Thermal correlation of the spin-½ transverse-field Ising antiferromagnet on the edge-decorated diamond lattice at T = 8

The infinite edge-decorated diamond lattice has sites A to F in each cell (x,y,z). The bonds are A–B, A–F(0,0,−1), B–C, B–D, B–E(−1,0,0), C–F(0,−1,0), D–F, E–F and their translates, where a bare letter means cell 0. Each site has Pauli matrices X, Y, Z, and H is the sum of XᵢXⱼ over bonds and −Zᵢ over sites. Bound ⟨X₁X₂⟩, where spin 1 is on A and spin 2 is on B, in any equilibrium state at temperature T = 8 that has all of H's symmetries.

Bounds are rounded outwards (lower ones down, upper ones up), unless marked "about". Gaps come from the printed numbers.

In equilibrium no local operator a can lower the free energy, which gives the energy–entropy balance ⟨a†[H,a]⟩/T ≥ ⟨a†a⟩ ln(⟨a†a⟩/⟨aa†⟩). The right side is convex, and so at least its tangent (1 + t)⟨a†a⟩ − c⟨aa†⟩ whenever c ≥ eᵗ.

Number the nearby sites 3 = F(0,0,−1), 4 = C, 5 = D, 6 = E(−1,0,0). Then [H, X₁] = −2iY₁ and [H, Z₁] = −2iY₁X₂ − 2iY₁X₃, and so on. Symmetry, with complex conjugation, reduces the averages needed below to m₁ = ⟨X₁X₂⟩, m₂ = ⟨Z₂⟩, m₃ = ⟨Z₁⟩, m₄ = ⟨X₂X₃⟩, m₅ = ⟨Y₁Y₂⟩ and m₆ = ⟨Z₁X₂X₃⟩. Each inequality is scaled to whole numbers.

For a lower bound:
a = −iY₁X₂ + Z₁ has ⟨a†a⟩ = 2 − 2m₁, ⟨aa†⟩ = 2 + 2m₁ and ⟨a†[H,a]⟩ = 4 − 8m₁ + 2m₂ + 2m₃ + 4m₄, and with t = 1/2, c = 5/3 gives 10 + 64m₁ + 3m₂ + 3m₃ + 6m₄ ≥ 0.
a = X₁ − iY₁ + Z₁X₂ has ⟨a†a⟩ = 3 − 2m₁ + 2m₃, ⟨aa†⟩ = 3 + 2m₁ − 2m₃ and ⟨a†[H,a]⟩ = 8 − 10m₁ + 2m₂ + 6m₃ + 4m₄ − 2m₅ + 2m₆, and with t = 1/2, c = 5/3 gives 18 + 61m₁ + 3m₂ − 67m₃ + 6m₄ − 3m₅ + 3m₆ ≥ 0.
Added with weights 19, 1, these make 208 + 1277m₁ + 60m₂ − 10m₃ + 120m₄ − 3m₅ + 3m₆ ≥ 0. As no m exceeds 1 in size, m₁ ≥ −404/1277, about −0.316.

For an upper bound:
a = Z₂ has ⟨a†a⟩ = 1, ⟨aa†⟩ = 1 and ⟨a†[H,a]⟩ = −8m₁, and with t = 0, c = 1 gives −m₁ ≥ 0.
So m₁ ≤ 0.

Imposing this for every a on k connected sites, at 12 equally spaced t up to ±0.55, with stationarity and positive density matrices on k + 1 sites, is a semidefinite program. Gaps are relative to the size of the last interval's midpoint, −0.124.
k | shapes of k sites | unknown averages | m₁ ≥ | m₁ ≤ | gap | time
1 | 2 | 5 | −0.998 | 0.001 | 806% | 0.1 s
2 | 1 | 21 | −0.216 | −0.074 | 115% | 0.1 s
3 | 2 | 71 | −0.139 | −0.109 | 24% | 2 s

At k = 3, the range is [−0.887, 0.887] without the balance inequalities, [−0.210, −0.108] with only the negative t, [−0.139, −0.091] with only the positive t, and [−0.141, −0.109] with four t up to ±0.45. Leaving out stationarity gives [−0.142, −0.105]. At other temperatures, with the t spaced to suit, it is [−0.032, −0.030] at T = 32, [−0.065, −0.059] at T = 16, [−0.322, −0.173] at T = 4 and [−0.658, −0.218] at T = 2.